Is there a gap in a qutrit chain with the moves 02 ↔ 20 and 12 ↔ 22?

Each site of an infinite chain has the states |0⟩, |1⟩, |2⟩, and H = Σhᵢ, where hᵢ acts on 2 consecutive sites as P₁ + 3P₂ + P₃, with orthogonal projectors on
P₁: |02⟩ − 2|20⟩
P₂: |12⟩ − 2|22⟩
P₃: the span of |01⟩, |10⟩, |11⟩
Bound Δ, the infimum of the positive spectrum over all finite defects and domain walls between zero-energy states.

All bounds are rounded outwards (lower ones down, upper ones up). The percentage width comes from the printed bounds, as does the percentage after “at least”, which is rounded down.

The moves conserve the count N(1) + N(2). Up to period 3, the repeating pattern on which no term acts is 0.

Upper bounds. H maps a finite defect in such patterns only to other shapes and positions of it, and any positive level among these is at least Δ (z is the Bloch phase per step, tried at ±1). A search of hundreds of defects for low levels gave these examples:
- …000 1 000… cannot move. On it H = 2.
- …000 2 000… only hops, in steps of 1. On it 5H = 5 − 2z − 2z⁻¹. At z = 1 this is 1/5.

On 3 sites, h₁+h₂ splits the strings on which it acts into connected classes:
001 (and 3 more with this spectrum): 1
002 020 200: [[1,−2,0], [−2,5,−2], [0,−2,4]]/5, eigenvalues 0, 3/5, 7/5
010 (and 4 more with this spectrum): 2
012 022 102 120 202 220: [[8,−6,0,0,0,0], [−6,13,0,0,−2,0], [0,0,6,−2,0,0], [0,0,−2,7,0,−6], [0,−2,0,0,5,−2], [0,0,0,−6,−2,16]]/5, characteristic polynomial 625x⁶ − 6875x⁵ + 28225x⁴ − 54625x³ + 53098x² − 24840x + 4416, eigenvalues 0.502, 0.685, 1.08, 1.43, …
021 201: [[1,−2], [−2,9]]/5, characteristic polynomial 5x² − 10x + 1, eigenvalues (5 − 2√5)/5, (5 + 2√5)/5
112 122 212 222: [[8,−6,0,0], [−6,15,0,−6], [0,0,3,−6], [0,−6,−6,24]]/5, characteristic polynomial 125x⁴ − 1250x³ + 3525x² − 2700x + 432, eigenvalues 0.217, 0.870, 3.22, 5.70
121 221: [[3,−6], [−6,12]]/5, eigenvalues 0, 3

Lower bounds. Let εₘ be the least nonzero level of m consecutive terms with open ends. Terms more than 1 apart commute, so their products are ≥ 0, and ‖h‖ ≤ 3. Squaring the block and adding its translates, as Knabe did, then gives Δ ≥ (mεₘ − 3)/(m − 1), which no length below makes positive. More flexibly, a semidefinite program makes Σᵢⱼhᵢhⱼ/(m − |i − j|) − γΣhᵢ/m + Y⊗1 − 1⊗Y ≥ 0 on the block, where Y acts on the excited states of m − 1 terms, within each class of strings that they connect. Over all translates Y cancels and only distant products are missing, so H² ≥ γH and Δ ≥ γ.
m | largest matrix | εₘ ≥ | in the class of | unknowns in Y | γ | seconds
2 | 6 | 0.1055 | 021 | 5 | fails (≈ −2.4) | 0.03
3 | 16 | 0.1108 | 0021 | 47 | 0.199999 | 0.1
4 | 40 | 0.1110 | 00021 | – | not run | 0.03
5 | 120 | 0.1111 | 000021 | – | not run | 0.07
6 | 336 | 0.1111 | 0000021 | – | not run | 0.4

What mattered at m = 3. Each version of that inequality is limited by a worst block state (uncertified), whose products at distance 0, 1, … add up to about the best γ, in units of its energy. With Y = 0 it has 51, 49, ≈0% of its energy on successive terms, whereas Y forces equal shares.
version | % of its energy in the leading parts of h | products by distance | γ
Y = 0 | P₂: 96, P₃: 4 | 2.922, −4.021, ≈0 | none
no products beyond distance 1 | P₂: 62, P₃: 19, P₁: 19 | 2.234, −2.316 | none
full | P₁: 100 | 1.000, −0.800, ≈0 | 0.199999

So 0.199999 ≤ Δ ≤ 1/5, a width of under 0.001% of the upper bound. The level ε₆ ≤ 0.1112, with ≈0, ≈0, <1, 3, 53, 44% of its energy on successive terms, lies at least 44% below Δ: the ends put it inside the bulk gap.